Closing an energy window from both sides: 10 electrons in 8 orbitals of methanethiol with its C–S bond stretched to 2.55 Å

Methanethiol (CH₄S, SMILES CS), with its C–S bond stretched from 1.82 to 2.55 Å. Bond lengths in Å: C–H3 1.09; S–H6 1.33. We keep 10 electrons in 8 localized RHF/6-31G* orbitals, and freeze the other 16. Filled in the mean field: 1 = σ(S–H6), 2 = σ(C–H3), 3 = σ(C–S), 4 = s(S), 5 = p(S). Empty: 6 = σ*(C–S), 7 = σ*(S–H6), 8 = σ*(C–H3).

H = Σ h_pq E_pq + ½ Σ (pq|rs)(E_pq E_rs − δ_qr E_ps), where E_pq = a_p†a_q + b_p†b_q, and a and b annihilate up and down electrons. Our bounds are for this finite model, defined by these rounded integrals, with h_pq = h_qp, (pq|rs) = (qp|rs) = (rs|pq) and all others zero. Repulsion integrals under 12 were replaced by their mean field. All energies are in millihartree.
h11 = −3771, h22 = −3087, h33 = −3386, h44 = −3809, h55 = −3420, h66 = −3083, h77 = −2983, h88 = −2171, h12 = −6, h13 = −71, h14 = −246, h16 = 59, h17 = −322, h23 = −56, h24 = −1, h25 = 10, h26 = −39, h28 = −187, h34 = −160, h36 = 304, h37 = −29, h38 = −37, h46 = 105, h47 = −101, h67 = −21, h68 = −47, h78 = −11
(11|11) = 632, (11|22) = 176, (11|33) = 319, (11|44) = 364, (11|55) = 392, (11|66) = 284, (11|77) = 547, (11|88) = 172, (22|22) = 704, (22|33) = 309, (22|44) = 171, (22|55) = 180, (22|66) = 388, (22|77) = 173, (22|88) = 640, (33|33) = 422, (33|44) = 350, (33|55) = 339, (33|66) = 404, (33|77) = 311, (33|88) = 302, (44|44) = 564, (44|55) = 457, (44|66) = 317, (44|77) = 386, (44|88) = 169, (55|55) = 462, (55|66) = 302, (55|77) = 379, (55|88) = 177, (66|66) = 452, (66|77) = 279, (66|88) = 380, (77|77) = 529, (77|88) = 169, (88|88) = 636
(13|13) = 14, (14|14) = 19, (15|15) = 26, (16|16) = 12, (17|17) = 134, (23|23) = 14, (26|26) = 26, (28|28) = 155, (34|34) = 41, (35|35) = 18, (36|36) = 133, (37|37) = 12, (45|45) = 87, (46|46) = 38, (47|47) = 48, (56|56) = 12, (57|57) = 20, (68|68) = 21
(11|14) = 37, (11|17) = −44, (11|28) = 12, (11|36) = −91, (11|37) = 15, (11|47) = 70, (22|16) = −15, (22|34) = 14, (22|36) = 130, (22|38) = 25, (22|46) = −24, (33|13) = 14, (33|16) = −15, (33|17) = 49, (33|23) = 18, (33|26) = 20, (33|28) = 52, (33|34) = 38, (33|46) = −34, (44|17) = 87, (44|28) = 16, (44|36) = −117, (44|46) = 12, (44|47) = −31, (44|67) = 16, (55|14) = 21, (55|17) = 69, (55|28) = 15, (55|36) = −97, (55|47) = 14, (66|16) = −13, (66|17) = 42, (66|23) = 14, (66|26) = 14, (66|28) = 86, (66|34) = 22, (66|36) = 64, (66|46) = −26, (77|14) = 16, (77|17) = −55, (77|28) = 12, (77|36) = −87, (77|47) = 44, (88|16) = −14, (88|28) = −19, (88|34) = 14, (88|36) = 126, (88|38) = 22, (88|46) = −24
(13|16) = −12, (14|17) = 17, (14|47) = 25, (15|45) = 23, (15|57) = 19, (17|36) = −27, (17|47) = −14, (23|26) = 18, (23|28) = 13, (23|68) = 13, (26|68) = 20, (28|36) = 43, (34|46) = −38, (35|45) = 12, (35|56) = −14, (38|68) = 13, (45|57) = 18, (46|47) = 12

We want a narrow window on the energy E of the lowest singlet. Is the lower bound or the trial state more at fault? The variational 2-RDM (two-electron reduced density matrix) lower bound, or bootstrap, is a semidefinite program. Its unknowns are the one- and two-body moments (expectation values), and it minimizes ⟨H⟩ under conditions that the true state meets. The moments that it finds, the minimizer, need not be those of any state. They can be taken real, and averaged over spin rotations. We start with the sum rules ⟨N⟩ = 10, ⟨E_pq N⟩ = 10⟨E_pq⟩ and ⟨S²⟩ = 0, and with ⟨O†O⟩ ≥ 0 for every O that removes two electrons (the P condition), adds two (Q) or moves one (G). At each step we try further conditions, going on to larger ones, up to a limit, if none gains much. We shortlist them by their results, and from that list keep the cheapest that gains at least two thirds as much as the best. We then try some larger trial states, and take the smallest that would gain more than that condition did. As if full CI were out of reach, we allow at most 999 coefficients.

For orbital 1, say, α1 = a1†a1, β1 = b1†b1, α1′ = 1 − α1, n1 = E11, m1 = 2 − n1, S1 is its spin, and z1, s1 and d1 project on zero, single and double occupation. A configuration lists the number of electrons in each orbital. The upper bound comes from a cheap configuration-interaction (CI) trial state, here CI in the configurations 22222000, 22022200, 20222002, 02222020, 21122101, 12122110 and 22202020, at −20432.635. Its main configurations, with their weights rounded down, are 22222000 93.8%, 22022200 4.4%, 02222020 0.74%, 20222002 0.67%, 21122101 0.19%, 12122110 0.08%. We start from the minimizer's likeliest configuration, and add others, now and later, in order of their gains in perturbation theory. Numbers are computed in floating point unless they are called proved. Proved bounds are rounded outwards. Unproved energies and gains can be off by 1 in their last digit, as we round them so that they add up. Working uses the printed numbers, an expectation value given without working uses the unrounded moments, and a 0 may be a small number rounded.

Step 1. P, Q and G give −20445.575, which leaves a gap of 12.940. We show a few of the moments, rounded, in units of 10⁻⁴. We mostly pick ones that differ a lot from the trial state's, or that a test below depends on.
moment | meaning | trial state | minimizer
m3 | holes in σ(C–S) | 913 | 1328
n6 | electrons in σ*(C–S) | 913 | 1410
m2m3 | holes in σ(C–H3) times holes in σ(C–S) | 20 | 225
m2n6 | holes in σ(C–H3) times electrons in σ*(C–S) | 20 | 245
m2n8 | holes in σ(C–H3) times electrons in σ*(C–H3) | 290 | 382
E43 | an electron from σ(C–S) to s(S) | 0 | 199
E63² | a pair from σ(C–S) to σ*(C–S) | −4074 | −4744
Against the trial state, the minimizer changes the terms of H that move no electrons by +25.42. Among the others, it saves most on moving a pair from σ(C–S) to σ*(C–S) (−8.92), then an electron from σ(C–S) to s(S) (−3.83), then a pair from σ(S–H6) to σ*(S–H6) (−3.67).
With K = n6 + n7 + n8 electrons excited, ⟨K(K − 1)⟩/⟨K⟩ would be 1 for double excitations alone. It is 1.00 in the trial state and 1.53 in the minimizer, whose excitations come in larger bunches.

Erdahl's T1 condition is ⟨O†O + OO†⟩ ≥ 0 for any sum O of products of three annihilators. The three-body terms cancel. T2 is like T1, but for products of a creator followed by two annihilators. The negative eigenvalues of the whole T1 matrix, over spin orbitals, add up to −1322 in those units, with most weight on products of the orbitals 268 (25%), 137 (19%), 368 (5%) and 366 (4%). Those of T2 add up to −6172, led by 3†28 (7%), 6†17 (6%), 3†26 (3%) and 3†36 (3%).

To find the numbered tests, we scan thousands of simple inequalities at the minimizer, and pick a few that it breaks, favouring short ones with a large estimated gain.

(1) This tests a diagonal element of T2 on σ(C–H3), σ(C–S) and σ*(C–H3), with u = E38a2, writing (u,v) for ⟨u†v + vu†⟩.
(u,u) = ⟨m2 − ½ m2m3 − ½ m2n8 + ½ m3n8 − 2 S3·S8⟩ = 209 − ½(225) − ½(382) + ½(84) − 2(12) = −76.5, which is impossible. The trial state gives 5.1.

(2) An odd number of electrons in σ(C–H3), σ*(C–S) and σ*(C–H3) leaves a net spin. With Y = m2 − n6 − n8 + 1 and T = S2 + S6 + S8, Y + 2Tz is odd, so its square is at least 1, and averaging over rotations gives 3Y² + 4T² ≥ 3.
⟨Y²⟩ = ⟨1 + 3 m2 − n6 − n8 + 2 z2 + 2 d6 + 2 d8 − 2 m2n6 − 2 m2n8 + 2 n6n8⟩ = 10000 + 3(209) − 1410 − 204 + 2(94) + 2(662) + 2(89) − 2(245) − 2(382) + 2(81) = 9611
⟨T²⟩ = ⟨¾ s2 + ¾ s6 + ¾ s8 + 2 S2·S6 + 2 S2·S8 + 2 S6·S8⟩ = ¾(21) + ¾(87) + ¾(25) + 2(11) + 2(−15) + 2(−17) ≈ 58
⟨3Y² + 4T² − 3⟩ = 3(9611) + 4(58) − 30000 = −935, which is impossible. The trial state gives 0.

Braces limit O to some orbitals. Three sets in braces give the orbitals for each of O's three factors. Doublet or quartet limits O to that spin. We can ask that a few orbitals have a positive reduced density matrix, with only the electron numbers and spins that the other orbitals can complete. Its higher moments are new unknowns, shared with any other condition on those orbitals.
A condition's cost is its number of Lagrange multipliers: one for an equation or inequality, and r(r + 1)/2 for each spin block with r rows, which makes 6304 for P, Q and G. Its least eigenvalue is that of its matrix at the current minimizer, in the moments' units, with a row for each distinct product of operators. Its gain is the rise in the bound when we add it and solve again. A density matrix has a row for each allowed state. Higher moments are chosen to make the least eigenvalue as large as possible, even where kept conditions share them.
To search for good orbitals for a type of condition, we estimate the gains of many choices, solve with up to three of the most promising, and list the best. Other candidates may just take the orbitals of a numbered test. In all we solve with 10 conditions, and list 7.
condition | cost | least eigenvalue | gain
T2 on {3}†{2}{8} | 4 | −38 | 0.414
(2) for every choice of orbitals | 56 | – | 0.591
density matrix of {2,3,8} | 105 | −3.8 | 1.051
doublet T1 on {2,3}{2,8}{3,4,6,8} | 253 | −48 | 1.331
density matrices of {1,6,7}, {2,3,8} and {2,6,8} | 315 | −3.8 | 1.472
T2 on {2,3,8} | 423 | −56 | 0.874
density matrix of {2,3,6,8} | 902 | −1.5 | 1.786
We keep doublet T1 on {2,3}{2,8}{3,4,6,8}, and the gap falls to 11.609.

We can also lower the upper bound. The trial state has 9 coefficients, one for each spin-adapted configuration, and we try some with more.
trial state | coefficients | fall in energy
the same CI with 12212020 and 22122100 added | 11 | 2.565
CI with a fixed number of electrons in each group of orbitals (2 in {1,7}, 2 in {2,8}, 2 in {3,6}, 2 in {4}, 2 in {5}) | 37 | 2.667
multireference CISD (up to two electrons moved from 22222000 or 22022200) | 228 | 8.959
CI with at most two singly occupied orbitals | 476 | 5.654
We move to the same CI with 12212020 and 22122100 added, at −20435.200, and the gap falls to 9.044.

Step 2.
moment | meaning | trial state | minimizer
m3 | holes in σ(C–S) | 990 | 1320
n6 | electrons in σ*(C–S) | 990 | 1403
m1n7 | holes in σ(S–H6) times electrons in σ*(S–H6) | 362 | 447
n6n7 | electrons in σ*(C–S) times electrons in σ*(S–H6) | 8 | 148
E63² | a pair from σ(C–S) to σ*(C–S) | −4174 | −4692
⟨K(K − 1)⟩/⟨K⟩ is 1.41, against 0.98 in the trial state.

The negative eigenvalues of T1 add up to −831, led by 127 (6%), 167 (6%), 268 (6%) and 137 (6%). Those of T2 add up to −4542, led by 6†17 (4%), 3†17 (3%), 7†36 (3%) and 3†36 (2%).

(3) This tests the amplitude for moving a pair from σ*(C–S) to σ*(S–H6) with the T2 operators u = b6†a1a7, v = b6†a4a7 and w = b7†a1a6.
(u,u) = ⟨α1β6′α7 + α1′β6α7′⟩ = ⟨½ n7 + ¼ m1n6 − ¼ m1n7 − ¼ n6n7 + ⅓ S1·S6 + ⅓ S1·S7 + ⅓ S6·S7⟩ = ½(263) + ¼(125) − ¼(447) − ¼(148) + ⅓(−9) + ⅓(−5) + ⅓(1) ≈ 9.7
(v,v) = ⟨α4β6′α7 + α4′β6α7′⟩ = ⟨½ n7 + ¼ m4n6 − ¼ m4n7 − ¼ n6n7 + ⅓ S4·S6 + ⅓ S4·S7 + ⅓ S6·S7⟩ = ½(263) + ¼(113) − ¼(83) − ¼(148) + ⅓(−9) + ⅓(0) + ⅓(1) ≈ 99
(w,w) = ⟨α1α6β7′ + α1′α6′β7⟩ = ⟨½ n6 − ¼ m1n6 + ¼ m1n7 − ¼ n6n7 + ⅓ S1·S6 + ⅓ S1·S7 + ⅓ S6·S7⟩ = ½(1403) − ¼(125) + ¼(447) − ¼(148) + ⅓(−9) + ⅓(−5) + ⅓(1) ≈ 741
(u,v) = ⟨−a4†a1β6 + a4†a1α7⟩ = ⟨−⅓ E41n6 + ⅙ E41n7 − ⅙ E61E46 − ⅙ E71E47⟩ = −⅓(15) + ⅙(135) − ⅙(−16) − ⅙(−66) ≈ 31
(u,w) = ⟨−a7†b7†b6a6⟩ = ⟨−½ E76²⟩ = −½(196) = −98
(v,w) = 0
For O = 10u − 3v + w, (O,O) = 100(9.7) + 9(99) + 741 − 60(31) + 20(−98) − 6(0) = −1218, which is impossible. The trial state gives 1014. Mixing in 1218/2232 ≈ 55% of the trial state would repair it, so alone it can close at most that much of the gap.

T2′ extends T2 by letting each of its two squares add its own single annihilators, on any of the same orbitals, to O.
We solve with 21 conditions, and list 9. From a long list like this one we also drop some at random, but never the best of all.
condition | cost | least eigenvalue | gain
(3) alone | 1 | – | 0.089
density matrix of {1,4,6,7} | 902 | −0.47 | 0.512
density matrix of {2,3,6,8} | 902 | −0.43 | 0.455
T1 on {1,3,4}{4,6,7}{1,2,4,6,7} | 1446 | −29 | 0.314
quartet T2 on {1,2,3,4,6,7,8}†{1,3,6,7}{3,4,6,7} | 2485 | −35 | 0.707
T1 on {1,2,3,4,6,7} | 2695 | −37 | 0.477
T2′ on {2,3,6,8} | 2928 | −18 | 0.366
T1 on {1,2,3,4,6,7,8} | 6958 | −40 | 0.882
T2′ on {1,2,3,4,6,7,8}†{6,7}{1,2,3,6,7} | 9226 | −48 | 0.553
We keep quartet T2 on {1,2,3,4,6,7,8}†{1,3,6,7}{3,4,6,7}, and the gap falls to 8.337.

trial state | coefficients | fall in energy
the same CI with 20022202, 22112200, 02022220 and 22202200 added | 15 | 3.794
CI with a fixed number of electrons in each group of orbitals (2 in {1,7}, 2 in {2,8}, 2 in {3,6}, 2 in {4}, 2 in {5}) | 37 | 0.102
multireference CISD (up to two electrons moved from 22222000 or 22022200) | 228 | 6.394
CISDTQ (up to four electrons moved from 22222000) | 901 | 7.094
We move to the same CI with 20022202, 22112200, 02022220 and 22202200 added, at −20438.994, and the gap falls to 4.543.

Step 3.
moment | meaning | trial state | minimizer
n6 | electrons in σ*(C–S) | 1195 | 1377
z5 | p(S) empty | 0 | 6
m2n7 | holes in σ(C–H3) times electrons in σ*(S–H6) | 0 | 134
E63² | a pair from σ(C–S) to σ*(C–S) | −4532 | −4697
E85E56 | electrons from p(S) to σ*(C–H3) and from σ*(C–S) to p(S) | 0 | 9
Against the trial state, the minimizer changes the terms of H that move no electrons by +10.53. Among the others, it saves most on moving a pair from σ(C–S) to σ*(C–S) (−2.20), then an electron from σ(C–S) to σ*(C–S) (−1.88), then an electron from σ(C–S) to s(S) (−1.12).
⟨K(K − 1)⟩/⟨K⟩ is 1.26, against 1.03 in the trial state.

The negative eigenvalues of T1 add up to −277, led by 268 (14%), 238 (10%), 278 (7%) and 127 (6%). Those of T2 add up to −1773, led by 8†28 (3%), 6†28 (3%), 2†28 (3%) and 2†26 (3%).

(4) This tests the amplitude for moving an electron from σ*(C–S) to σ*(C–H3) with the T2 operators u = b5†a5a6, v = b5†a3a5 and w = b5†a5a8.
(u,u) = ⟨α5β5′α6 + α5′β5α6′⟩ = ⟨½ m5 − z5 + ⅔ S5·S6⟩ = ½(17) − 6 + ⅔(−4) ≈ −0.2, which is already impossible
(v,v) = ⟨α3α5β5′ + α3′α5′β5⟩ = ⟨½ m5 − z5 + ⅔ S3·S5⟩ = ½(17) − 6 + ⅔(−1) ≈ 1.8
(w,w) = ⟨α5β5′α8 + α5′β5α8′⟩ = ⟨½ m5 − z5 + ⅔ S5·S8⟩ = ½(17) − 6 + ⅔(0) = 2.5
(u,v) = ⟨a6†a3α5′ − a6†a3β5′⟩ = ⟨−⅙ E63m5 + ⅓ E65E53⟩ = −⅙(−5) + ⅓(3) ≈ 1.8
(u,w) = ⟨−a8†a6α5′ + a8†a6β5′⟩ = ⟨⅙ E86m5 − ⅓ E85E56⟩ = ⅙(4) − ⅓(9) ≈ −2.3
(v,w) = ⟨a8†a3α5′ − a8†a3β5′⟩ = ⟨−⅙ E83m5 + ⅓ E85E53⟩ = −⅙(0) + ⅓(4) ≈ 1.3
For O = 2u − v + w, (O,O) = 4(−0.2) + 1.8 + 2.5 − 4(1.8) + 4(−2.3) − 2(1.3) = −15.5, which is impossible. The trial state gives 0.

We solve with 12 conditions, and list 9.
condition | cost | least eigenvalue | gain
density matrix of {2,3,6,8} | 902 | −0.25 | 0.349
density matrices of {2,3,6,8} and {2,5,6,8} | 1804 | −0.27 | 0.388
T2 on {2,3,6,8} | 2380 | −9.8 | 0.192
T2 on {3,5,6,8} | 2380 | −3.3 | 0.017
T1 on {3,4,6,7,8}{2,3,5,6,7,8}{2,4,5,6,7,8} | 6735 | −15 | 0.339
T1 on {1,2,3,4,6,7,8} | 6958 | −19 | 0.396
all of T1 | 15792 | −20 | 0.549
T2 on {2,3,4,5,6,8} | 27531 | −19 | 0.278
T2′ on {2,3,4,5,6,8} | 30201 | −30 | 0.428
We keep the density matrices of {2,3,6,8} and {2,5,6,8}, and the gap falls to 4.155.

trial state | coefficients | fall in energy
the same CI with 22212100, 12122200, 20222200 and 22220020 added | 19 | 1.190
CI with no singly occupied orbital (DOCI) | 56 | −6.810
CISD (up to two electrons moved from 22222000) | 136 | 0.019
multireference CISD (up to two electrons moved from 22222000, 22022200 or 02222020) | 317 | 3.011
We move to the same CI with 22212100, 12122200, 20222200 and 22220020 added, at −20440.184, and the gap falls to 2.965.

Step 4. The unit is now 10⁻⁵.
moment | meaning | trial state | minimizer
z5 | p(S) empty | 21 | 55
m2n7 | holes in σ(C–H3) times electrons in σ*(S–H6) | 0 | 1163
n7n8 | electrons in σ*(S–H6) times electrons in σ*(C–H3) | 0 | 1072
E63² | a pair from σ(C–S) to σ*(C–S) | −45858 | −47072
E65E53 | electrons from p(S) to σ*(C–S) and from σ(C–S) to p(S) | 0 | 36

The negative eigenvalues of T1 add up to −1978, led by 368 (13%), 268 (11%), 128 (8%) and 278 (8%). Those of T2 add up to −11599, led by 3†36 (3%), 8†28 (3%), 2†28 (3%) and 6†36 (3%).

(5) This tests the amplitude for moving an electron from σ(C–S) to σ*(C–S) with the T2′ operators u = b5†b3a5, v = α5′a6 and w = β5′a6.
(u,u) = ⟨β3α5β5′ + β3′α5′β5⟩ = ⟨½ m5 − z5 − ⅔ S3·S5⟩ = ½(129) − 55 − ⅔(2) ≈ 8.2
(v,v) = ⟨α5′α6 + α5′α6′⟩ = ⟨½ m5⟩ = ½(129) = 64.5
(w,w) = ⟨β5′α6 + β5′α6′⟩ = ⟨½ m5⟩ = ½(129) = 64.5
(u,v) = ⟨a6†b5†b3a5⟩ = ⟨−⅙ E63m5 + ⅓ E65E53⟩ = −⅙(−15) + ⅓(36) = 14.5
(u,w) = ⟨−a6†b5†b3a5⟩ = ⟨⅙ E63m5 − ⅓ E65E53⟩ = ⅙(−15) − ⅓(36) = −14.5
(v,w) = ⟨α5′β5′⟩ = ⟨z5⟩ = 55
For O = 3u − 2v + 2w, (O,O) = 9(8.2) + 4(64.5) + 4(64.5) − 12(14.5) + 12(−14.5) − 8(55) ≈ −198, which is impossible. The trial state gives 0.

We solve with 7 conditions, and list 6.
condition | cost | least eigenvalue | gain
(5) alone | 1 | – | 0.019
density matrices of {2,7,8}, {3,4,5}, {3,5,6} and {5,6,7} | 420 | −6.8 | 0.041
T2′ on {3,5,6} | 606 | −15 | 0.023
doublet T2 on {1,2,3,6,8}†{3,6,8}{2,3,4,6,7} | 8515 | −125 | 0.195
doublet T1 | 14196 | −128 | 0.259
all of T1 | 15792 | −128 | 0.274
We keep doublet T2 on {1,2,3,6,8}†{3,6,8}{2,3,4,6,7}, and the gap falls to 2.770.

trial state | coefficients | fall in energy
the same CI with 00222022, 22202110, 22022101, 21022201, 12012220, 21222001, 22002220 and 21122200 added | 27 | 1.126
multireference CISD (up to two electrons moved from 22222000 or 22022200) | 228 | 1.410
multireference CISD (up to two electrons moved from 22222000, 22022200 or 02222020) | 317 | 1.821
CISDT (up to three electrons moved from 22222000) | 466 | −0.786
We move to the same CI with 00222022, 22202110, 22022101, 21022201, 12012220, 21222001, 22002220 and 21122200 added, at −20441.310, and the gap falls to 1.644.

Step 5.
moment | meaning | trial state | minimizer
z5 | p(S) empty | 21 | 55
m2n7 | holes in σ(C–H3) times electrons in σ*(S–H6) | 25 | 1166
n7n8 | electrons in σ*(S–H6) times electrons in σ*(C–H3) | 25 | 1095
E63 | an electron from σ(C–S) to σ*(C–S) | 6080 | 6893
E65E53 | electrons from p(S) to σ*(C–S) and from σ(C–S) to p(S) | 0 | 49
Against the trial state, the minimizer changes the terms of H that move no electrons by +4.38. Among the others, it saves most on moving an electron from σ(C–S) to σ*(C–S) (−0.80), then a pair from σ(S–H6) to σ*(S–H6) (−0.49), then a pair from σ(C–H3) to σ*(C–H3) (−0.49).

The negative eigenvalues of T1 add up to −1142, led by 368 (11%), 268 (10%), 366 (8%) and 238 (6%). Those of T2 add up to −7043, led by 8†28 (4%), 7†17 (4%), 2†48 (4%) and 2†28 (4%).

(6) This tests the amplitude for moving an electron from σ(C–S) to σ*(C–S) with the T2 operators u = b5†a5a6 and v = b5†a3a5.
(u,u) = ⟨α5β5′α6 + α5′β5α6′⟩ = ⟨½ m5 − z5 + ⅔ S5·S6⟩ = ½(134) − 55 + ⅔(−18) = 0
(v,v) = ⟨α3α5β5′ + α3′α5′β5⟩ = ⟨½ m5 − z5 + ⅔ S3·S5⟩ = ½(134) − 55 + ⅔(0) = 12
(u,v) = ⟨a6†a3α5′ − a6†a3β5′⟩ = ⟨−⅙ E63m5 + ⅓ E65E53⟩ = −⅙(−9) + ⅓(49) ≈ 17.8
For O = 2u − v, (O,O) = 4(0) + 12 − 4(17.8) ≈ −59, which is impossible. The trial state gives 0.

condition | cost | least eigenvalue | gain
T2 on {5}†{5}{3,6} | 13 | −13 | 0.021
density matrix of {3,5,6} | 105 | −1.6 | 0.033
density matrices of {1,5,6}, {1,5,7}, {3,5,6} and {5,6,7} | 420 | −1.6 | 0.040
T2 on {1,3,4,6,7} | 9150 | −31 | 0.065
doublet T1 | 14196 | −64 | 0.237
all of T1 | 15792 | −64 | 0.250
doublet T2 on {1,2,3,4,6,7,8}†{1,3,4,6}{2,3,4,6,7,8} | 37401 | −75 | 0.289
We keep doublet T1, and the gap falls to 1.407.

trial state | coefficients | fall in energy
the same CI with 22220200, 02222200, 20122102 and 22022020 added | 31 | 0.266
the same CI with 22220200, 02222200, 20122102, 22022020, 02122120, 01122121, 02112220 and 20112202 added | 36 | 0.450
multireference CISD (up to two electrons moved from 22222000, 22022200 or 02222020) | 317 | 0.695
CISDTQ (up to four electrons moved from 22222000) | 901 | 0.984
We move to the same CI with 22220200, 02222200, 20122102 and 22022020 added, at −20441.576, and the gap falls to 1.141.

We stop here, at our limit of five steps.

These five additions cost 27253. Leaving out each addition in turn would lose 0.000, 0.122, 0.249, 0.173 and 0.237. So doublet T1 on {2,3}{2,8}{3,4,6,8} could now be dropped. For comparison, with the last trial state, P, Q and G would leave 1.541 with all of T1 at a cost of 15792, or 0.810 with all of T2′ at a cost of 164856.

For the conditions that we kept, the Lagrange multipliers write H as a constant plus terms with nonnegative expectation values (a sum-of-squares certificate, too long to print). Rounding them and the trial state, checking in exact arithmetic and rounding the result outwards proves −20442.718 ≤ E ≤ −20441.576.
Evaluating the certificate in the trial state shows where the remaining gap is, rounded so as to add up: 0.008 in P, 0.124 in Q, 0.269 in G, 0.166 in quartet T2 on {1,2,3,4,6,7,8}†{1,3,6,7}{3,4,6,7}, 0.237 in the density matrices of {2,3,6,8} and {2,5,6,8}, 0.145 in doublet T2 on {1,2,3,6,8}†{3,6,8}{2,3,4,6,7} and 0.192 in doublet T1. The other condition has under 0.001. Full CI, which is affordable here, gives −20442.326, so 0.750 of the gap is the trial state's own error.